Certified correlations of the spin-(½, 1) XXZ chain with single-ion anisotropy

Each cell n ∈ ℤ has spins aₙ and bₙ of lengths ½ and 1 (ħ = 1), and

H = Σₙ [aˣₙbˣₙ + aʸₙbʸₙ + bˣₙaˣₙ₊₁ + bʸₙaʸₙ₊₁ + 0.5 [aᶻₙbᶻₙ + bᶻₙaᶻₙ₊₁ + (bᶻₙ)²]].

Bound the mean of O = aᶻₙaᶻₙ₊₁, averaged over n, in every ground state, and then other correlations.

Bounds, including those on probabilities, are rounded outwards (lower ones down, upper ones up). Widths and probabilities come from the printed bounds.

The spectrum of O runs from −0.25 to 0.25. A matrix-product state of bond dimension χ = 48 has energy at most U = −1.0685 per cell. A ground state of H is a trial state for H + tΣₙO, so if that operator's energy is at least L(t), then t⟨O⟩ ≥ L(t) − U.

For t = 2, that operator is the sum of the translates of

K = 0.05 (aˣ₂bˣ₂ + aʸ₂bʸ₂) + 0.95 (aˣ₃bˣ₃ + aʸ₃bʸ₃) + 0.95 (bˣ₁aˣ₂ + bʸ₁aʸ₂) + 0.05 (bˣ₂aˣ₃ + bʸ₂aʸ₃) + 1.25 aᶻ₂bᶻ₂ − 0.75 aᶻ₃bᶻ₃ − 0.75 bᶻ₁aᶻ₂ + 1.25 bᶻ₂aᶻ₃ + 0.05 (bᶻ₁)² + 0.4 (bᶻ₂)² + 0.05 (bᶻ₃)² + 2 aᶻ₂aᶻ₃.

The lowest sectors of K begin at −1.173 for total Sᶻ = 0, −1.130 for ±1 and −1.011 for ±2. So ⟨O⟩ ≥ (−1.173 + 1.0685)/2 ≥ −0.053.

For t = −1, take

K = 0.85 (aˣ₂bˣ₂ + aʸ₂bʸ₂) + 0.15 (aˣ₃bˣ₃ + aʸ₃bʸ₃) + 0.15 (bˣ₁aˣ₂ + bʸ₁aʸ₂) + 0.85 (bˣ₂aˣ₃ + bʸ₂aʸ₃) − 0.07 aᶻ₂bᶻ₂ + 0.57 aᶻ₃bᶻ₃ + 0.57 bᶻ₁aᶻ₂ − 0.07 bᶻ₂aᶻ₃ + 0.09 (bᶻ₁)² + 0.32 (bᶻ₂)² + 0.09 (bᶻ₃)² − aᶻ₂aᶻ₃.

The lowest sectors of K begin at −1.135 for total Sᶻ = 0, −1.1365 for ±1 and −0.996 for ±2. So ⟨O⟩ ≤ (−1.137 + 1.0685)/(−1) ≤ 0.069.

Averaged over translations, any state's density matrix on the consecutive sites b₁, a₂, b₂, a₃, b₃, a₄, b₄ (written b₁…b₄) has equal marginals on its first and last five spins. Minimizing the energy over all such matrices, at round values of t picked with hindsight from the optimization below, gives:

t | L(t) | ⟨O⟩
−2 | −1.163 | ≤ 0.048
−1 | −1.111 | ≤ 0.043
−0.5 | −1.098 | ≤ 0.059
0.5 | −1.092 | ≥ −0.047
1 | −1.100 | ≥ −0.032
2 | −1.139 | ≥ −0.036

With t optimized for each side, and shown rounded, the interval closes as follows. Each row rests on separate certificates, which are not printed. Widths are fractions of the operator's spectral range.

best cluster tried of each length, by L(0) | L(0) | best t (lower, upper) | ⟨O⟩ | width | time
a₁…b₂ | −1.162 | 1.95, −2.05 | −0.089 to 0.107 | 39% | 0.1 s
b₁…b₃ | −1.120 | 1.59, −1.28 | −0.047 to 0.062 | 22% | 0.2 s
a₁…b₃ | −1.101 | 1.47, −1.35 | −0.035 to 0.050 | 17% | 0.4 s
b₁…b₄ | −1.091 | 1.2, −1.2 | −0.031 to 0.042 | 15% | 3 s

Without any U, b₁…b₄ allows −0.25 to 0.25; with U = −0.78 (χ = 1), −0.140 to 0.154; with U = −1.047 (χ = 2), −0.045 to 0.057; with U = −1.065 (χ = 4), −0.033 to 0.045.

The same method bounds other means. The last two columns, from the density matrix that gives L(0) and from the trial state, are uncertified.

operator | spectral range | proved on b₁…b₄ | width | at L(0) | trial state
aˣₙbˣₙ + aʸₙbʸₙ | 1.414 | −0.641 to −0.494 | 10% | −0.577 | −0.569
aᶻₙbᶻₙ | 1 | −0.174 to −0.075 | 9.9% | −0.126 | −0.126
(bᶻₙ)² | 1 | 0.296 to 0.470 | 17% | 0.380 | 0.389
aᶻₙaᶻₙ₊₁ | 0.5 | −0.031 to 0.042 | 15% | 0.005 | 0.006
aˣₙaˣₙ₊₁ + aʸₙaʸₙ₊₁ | 1 | 0.151 to 0.245 | 9.4% | 0.202 | 0.193
bᶻₙbᶻₙ₊₁ | 2 | −0.105 to 0.017 | 6.1% | −0.040 | −0.024
bˣₙbˣₙ₊₁ + bʸₙbʸₙ₊₁ | 2.828 | 0.718 to 1.013 | 10% | 0.892 | 0.844
aᶻₙbᶻₙ₊₁ | 1 | −0.057 to 0.048 | 11% | −0.005 | −0.004
aˣₙbˣₙ₊₁ + aʸₙbʸₙ₊₁ | 1.414 | −0.475 to −0.256 | 15% | −0.377 | −0.340

These averages over n have consequences. The spin bₙ has z component 0 with mean probability 53.0 to 70.4%. The signs of ⟨aᶻₙaᶻₙ₊₁⟩, ⟨bᶻₙbᶻₙ₊₁⟩ and ⟨aᶻₙbᶻₙ₊₁⟩ stay open.